Completing the square for a quartic-plus-sextic potential in four dimensions

(a) A particle in four dimensions has H = −∇² + V with V = 4r⁶ − r⁴/4 (ħ²/2m = 1). E₀ is its lowest energy. Bound E₀ from below by factorizing H, and from above by a trial state.
(b) As in (a), with V = 4r⁶ − r⁴/2.

Bounds are rounded outwards (lower ones down, upper ones up). Gaps, and the percentages by which bounds miss, come from the rounded numbers as printed.

(a) The ground state has no node, so work among radial states. Here ∇²ψ = ψ″ + 3ψ′/r, with weight r³.

For real W(r), integrating ‖ψ′ + Wψ‖² by parts gives H = A†A + U, with A = d/dr + W and U = V + div W − W², where div W = W′ + 3W/r (it is enough to treat ψ that vanish near r = 0). As A†A ≥ 0, E₀ ≥ inf U, and a number lies under U if the difference can be written with no negative term.

With W = ar, U = 4r⁶ − r⁴/4 − a²r² + 4a, and inf U is largest near a = 2.59. For W = 3r,
  div W = 12 and W² = 9r²
  U = 4r⁶ − r⁴/4 − 9r² + 12
  U − 33/5 = 4r⁶ − r⁴/4 − 9r² + 27/5 = (r² − 9/10)²(4r² + 28/5) + (27/20)(r² − 4/5)² ≥ 0
so E₀ ≥ 33/5 = 6.6.

With W = br³ + ar, U = (4 − b²)r⁶ − (2ab + 1/4)r⁴ + (6b − a²)r² + 4a, and inf U is largest near a = 2.11 and b = 1.14. For W = 17r³/15 + 32r/15,
  div W = 34r²/5 + 128/15 and W² = 289r⁶/225 + 1088r⁴/225 + 1024r²/225
  U = 611r⁶/225 − 4577r⁴/900 + 506r²/225 + 128/15
  U − 67/8 = (611/225)r²(r² − 1)² + (98/285)(r² − 19/28)² + 29r⁴/17100 ≥ 0
so E₀ ≥ 67/8 > 8.37.

Upper bound. The mean energy of any trial state is at least E₀. The state ψ = e^(−ar²/2) has ⟨rⁿ⁺²⟩/⟨rⁿ⟩ = (n + 4)/(2a), and kinetic energy 2a. So ⟨H⟩ = 2a + 96/a³ − 3/(2a²), which has a minimum near a = 3.43, and a = 7/2 gives E₀ ≤ 7 + 768/343 − 6/49 = 3127/343 < 9.12.

A more flexible state does better. Take ψ = (1 + 5r²/2)φ with φ = e^(−5r²/2), so that ψ′/φ = −25r³/2. Averaging over the normalized φ², ⟨rⁿ⁺²⟩/⟨rⁿ⟩ = (n + 4)/10, so ⟨r²⟩ = 2/5, ⟨r⁴⟩ = 6/25, ⟨r⁶⟩ = 24/125, ⟨r⁸⟩ = 24/125 and ⟨r¹⁰⟩ = 144/625. Then
  norm = ⟨25r⁴/4 + 5r² + 1⟩ = 3/2 + 2 + 1 = 9/2
  kinetic = ⟨625r⁶/4⟩ = 30
  potential = ⟨25r¹⁰ + 295r⁸/16 + 11r⁶/4 − r⁴/4⟩ = 144/25 + 177/50 + 66/125 − 3/50 = 1221/125
and E₀ ≤ (30 + 1221/125)/(9/2) = 3314/375 < 8.84.

So 8.37 ≤ E₀ ≤ 8.84, a gap of 5.4% of the zero-point energy (8.77). Numerically (uncertified) E₀ ≈ 8.774. On the same scale the lower bounds 6.60 and 8.37 miss it by 25% and 4.6%, and the upper bounds 9.12 and 8.84 by 3.9% and 0.75%. In the numerical state, and for the last W, ⟨A†A⟩ makes up 4% of E₀ − 67/8 and ⟨U − 67/8⟩ the other 96%.

(b) With W = ar, U = 4r⁶ − r⁴/2 − a²r² + 4a, and inf U is largest near a = 2.56. For W = 5r/2,
  div W = 10 and W² = 25r²/4
  U = 4r⁶ − r⁴/2 − 25r²/4 + 10
  U − 20/3 = 4r⁶ − r⁴/2 − 25r²/4 + 10/3 = (r² − 3/4)²(4r² + 26/5) + (3/10)(r² − 7/6)² ≥ 0
so E₀ ≥ 20/3 > 6.66.

With W = br³ + ar, U = (4 − b²)r⁶ − (2ab + 1/2)r⁴ + (6b − a²)r² + 4a, and inf U is largest near a = 2.08 and b = 1.13. For W = 7r³/6 + 25r/12,
  div W = 7r² + 25/3 and W² = 49r⁶/36 + 175r⁴/36 + 625r²/144
  U = 95r⁶/36 − 193r⁴/36 + 383r²/144 + 25/3
  U − 206/25 = 95r⁶/36 − 193r⁴/36 + 383r²/144 + 7/75 = (95/36)r²(r² − 21/20)² + (13/72)(r² − 7/10)² + r²/320 + 7/1440 ≥ 0
so E₀ ≥ 206/25 = 8.24.

Upper bound. The state ψ = e^(−ar²/2) has ⟨rⁿ⁺²⟩/⟨rⁿ⟩ = (n + 4)/(2a), and kinetic energy 2a. So ⟨H⟩ = 2a + 96/a³ − 3/a², which has a minimum near a = 3.40, and a = 7/2 gives E₀ ≤ 7 + 768/343 − 12/49 = 3085/343 < 9.00.

A more flexible state does better. Take ψ = (1 + 2r²)φ with φ = e^(−5r²/2), so that ψ′/φ = −10r³ − r. Averaging over the normalized φ², ⟨rⁿ⁺²⟩/⟨rⁿ⟩ = (n + 4)/10, so ⟨r²⟩ = 2/5, ⟨r⁴⟩ = 6/25, ⟨r⁶⟩ = 24/125, ⟨r⁸⟩ = 24/125 and ⟨r¹⁰⟩ = 144/625. Then
  norm = ⟨4r⁴ + 4r² + 1⟩ = 24/25 + 8/5 + 1 = 89/25
  kinetic = ⟨100r⁶ + 20r⁴ + r²⟩ = 96/5 + 24/5 + 2/5 = 122/5
  potential = ⟨16r¹⁰ + 14r⁸ + 2r⁶ − r⁴/2⟩ = 2304/625 + 336/125 + 48/125 − 3/25 = 4149/625
and E₀ ≤ (122/5 + 4149/625)/(89/25) = 19399/2225 < 8.72.

So 8.24 ≤ E₀ ≤ 8.72, a gap of 5.6% of the zero-point energy (8.64). Numerically (uncertified) E₀ ≈ 8.638. On the same scale the lower bounds 6.66 and 8.24 miss it by 23% and 4.6%, and the upper bounds 9.00 and 8.72 by 4.2% and 0.95%. In the numerical state, and for the last W, ⟨A†A⟩ makes up 3% of E₀ − 206/25 and ⟨U − 206/25⟩ the other 97%.